The best order of 9 unequal screened charges in a linear harmonic trap

9 classical particles move on the x axis: 6 of kind A (charge q = 3, trap energy 0.5x²), 2 of kind B (charge q = 4, trap energy 0.5x²) and 1 of kind C (charge q = 9, trap energy 0.5x²). A pair at distance r adds qq′ exp(−r)/r. Find the order in the ground state, and enclose its energy E₀.

Bounds, including the cost of other orders, are rounded outwards (lower ones down, upper ones up), and the closest rival's energy down and its slack up. Percentages come from the printed bounds.

Clusters first. Write each trap energy as kx²/2. The k total 9, so Lagrange's identity bounds the trap energy below by Σ_pairs kk′r²/18, and each pair can be minimized alone.
pair | number | energy | best r | minimum
AA | 15 | (1/18)r² + 9 exp(−r)/r | 2.713 | 0.6290
AB | 12 | (1/18)r² + 12 exp(−r)/r | 2.871 | 0.6947
AC | 6 | (1/18)r² + 27 exp(−r)/r | 3.342 | 0.9062
BB | 1 | (1/18)r² + 16 exp(−r)/r | 3.035 | 0.7652
BC | 2 | (1/18)r² + 36 exp(−r)/r | 3.516 | 0.9911
So E₀ ≥ 25.95. The sum of a triple's three such pair energies has the minimum (certified as below) AAA 2.544 (×20), AAB 2.692 (×30), AAC 3.166 (×15), BAB 2.844 (×6), BAC 3.327 (×12), BBC 3.668 (×1). Each pair lies in 7 triples, and dividing the total by 7 gives E₀ ≥ 34.25. The 126 clusters of 4, divided by 21, give 41.30. The 126 clusters of 5, divided by 35, give 47.44.

In a fixed order each pair energy is convex in x′ − x, so it lies above its tangent at trial positions, a constant force qq′ e⁻ʳ(1 + r)/r². The particles then decouple. With G the net force on one from the others, minimizing kx²/2 − Gx gives E ≥ E_trial − Σ (kx − G)²/(2k) for that whole order. Take BBAAAAAAC at −4.608, −3.115, −1.943, −0.96, −0.01, 0.939, 1.92, 2.984, 4.792. For each later particle, a row gives the distance, the pair energy and the force on that particle.
B₁ | 1.493, 2.408, 4.0209 | 2.665, 0.3134, 0.431 | 3.648, 0.0857, 0.1092 | 4.598, 0.0263, 0.032 | 5.547, 0.0084, 0.01 | 6.528, 0.0027, 0.0031 | 7.592, 0.0008, 0.0009 | 9.4, 0.0003, 0.0004
B₂ | 1.172, 3.1715, 5.8775 | 2.155, 0.6454, 0.9449 | 3.105, 0.1732, 0.229 | 4.054, 0.0514, 0.064 | 5.035, 0.0155, 0.0186 | 6.099, 0.0044, 0.0051 | 7.907, 0.0017, 0.0019
A₃ | 0.983, 3.4259, 6.9111 | 1.933, 0.6738, 1.0224 | 2.882, 0.1749, 0.2357 | 3.863, 0.0489, 0.0616 | 4.927, 0.0132, 0.0159 | 6.735, 0.0048, 0.0055
A₄ | 0.95, 3.6639, 7.5206 | 1.899, 0.7096, 1.0832 | 2.88, 0.1754, 0.2363 | 3.944, 0.0442, 0.0554 | 5.752, 0.0149, 0.0175
A₅ | 0.949, 3.6714, 7.5401 | 1.93, 0.6769, 1.0276 | 2.994, 0.1506, 0.2008 | 4.802, 0.0462, 0.0558
A₆ | 0.981, 3.4398, 6.9462 | 2.045, 0.5694, 0.8478 | 3.853, 0.1487, 0.1873
A₇ | 1.064, 2.9188, 5.6621 | 2.872, 0.532, 0.7172
A₈ | 1.808, 2.4488, 3.8033
particle | G | kx | slack
B₁ | −4.6075 | −4.608 | 1.3×10⁻⁷
B₂ | −3.1201 | −3.115 | 1.3×10⁻⁵
A₃ | −1.9437 | −1.943 | 2.5×10⁻⁷
A₄ | −0.9478 | −0.96 | 7.4×10⁻⁵
A₅ | −0.0203 | −0.01 | 5.3×10⁻⁵
A₆ | 0.9517 | 0.939 | 8.1×10⁻⁵
A₇ | 1.9141 | 1.92 | 1.7×10⁻⁵
A₈ | 2.9847 | 2.984 | 2.5×10⁻⁷
C₉ | 4.7889 | 4.792 | 4.8×10⁻⁶
The rows' pair energies sum to 2.8456 + 4.0631 + 4.3415 + 4.608 + 4.5451 + 4.1579 + 3.4508 + 2.4488, and the trap adds 36.0347. The minimum for BBAAAAAAC is therefore in [66.4952, 66.4955].

trial for BBAAAAAAC | lower | upper | gap/E₀
equal spacing 1.2 from −4.8, matched to the equilibrium | −67 | 73 | 211%
equilibrium rounded to 0.1 | 57.1 | 66.7 | 14%
equilibrium rounded to 0.01 | 66.465 | 66.497 | 0.048%
equilibrium rounded to 0.001 | 66.49521 | 66.49547 | 0.00039%
Measured from the final upper bound, the cluster bounds leave 61%, 48%, 38% and 29%.

The closest rival, BAAAAAABC, taken at −4.47, −3.08, −2.01, −1.03, −0.08, 0.87, 1.85, 3.02, 4.93, has the unbalanced forces −0.018, 0.079, −0.135, 0.063, 0.047, −0.023, 0.022, −0.096, 0.062, so it can't go below its energy less its slack, 66.598 − 0.023 = 66.575. Certifying all 128 orders (up to reflection) at their equilibria, in interval arithmetic, took 0.2 s. The table has the lowest 14 and the highest two.
rank | order | spacings | E, at least
1 | BBAAAAAAC | 1.49, 1.17, 0.98, 0.95, 0.95, 0.98, 1.06, 1.81 | 66.49545
2 | BAAAAAABC | 1.39, 1.07, 0.98, 0.95, 0.95, 0.98, 1.17, 1.92 | 66.598
3 | BABAAAAAC | 1.39, 1.16, 1.08, 0.95, 0.95, 0.98, 1.06, 1.81 | 67.059
4 | BAAAAABAC | 1.39, 1.06, 0.98, 0.95, 0.95, 1.08, 1.16, 1.80 | 67.106
5 | BAABAAAAC | 1.39, 1.06, 1.07, 1.04, 0.95, 0.98, 1.06, 1.80 | 67.378
6 | BAAAABAAC | 1.39, 1.06, 0.98, 0.95, 1.04, 1.07, 1.06, 1.80 | 67.398
7 | BAAABAAAC | 1.39, 1.06, 0.98, 1.04, 1.04, 0.98, 1.06, 1.80 | 67.487
8 | ABAAAAABC | 1.35, 1.17, 0.98, 0.95, 0.95, 0.98, 1.17, 1.92 | 67.57
9 | ABBAAAAAC | 1.35, 1.27, 1.08, 0.95, 0.95, 0.98, 1.06, 1.80 | 68.07
10 | ABAAAABAC | 1.35, 1.17, 0.98, 0.95, 0.95, 1.08, 1.16, 1.80 | 68.08
11 | AABAAAABC | 1.25, 1.16, 1.08, 0.95, 0.95, 0.98, 1.16, 1.91 | 68.16
12 | AAAAAABBC | 1.26, 1.06, 0.98, 0.95, 0.95, 1.07, 1.26, 1.91 | 68.27
13 | ABABAAAAC | 1.35, 1.17, 1.07, 1.04, 0.95, 0.98, 1.06, 1.80 | 68.37
14 | ABAAABAAC | 1.35, 1.17, 0.98, 0.95, 1.04, 1.07, 1.06, 1.80 | 68.38
127 | AAAACBBAA | 1.23, 1.04, 0.96, 1.33, 1.45, 1.15, 1.13, 1.22 | 78.51
128 | AAABCBAAA | 1.23, 1.04, 1.05, 1.44, 1.44, 1.05, 1.04, 1.23 | 78.97
The first equilibrium's energy is at most 66.49546. So 66.49545 ≤ E₀ ≤ 66.49546, and the ground state is BBAAAAAAC. Any inequivalent order costs at least 0.10 more, about 0.15% of E₀.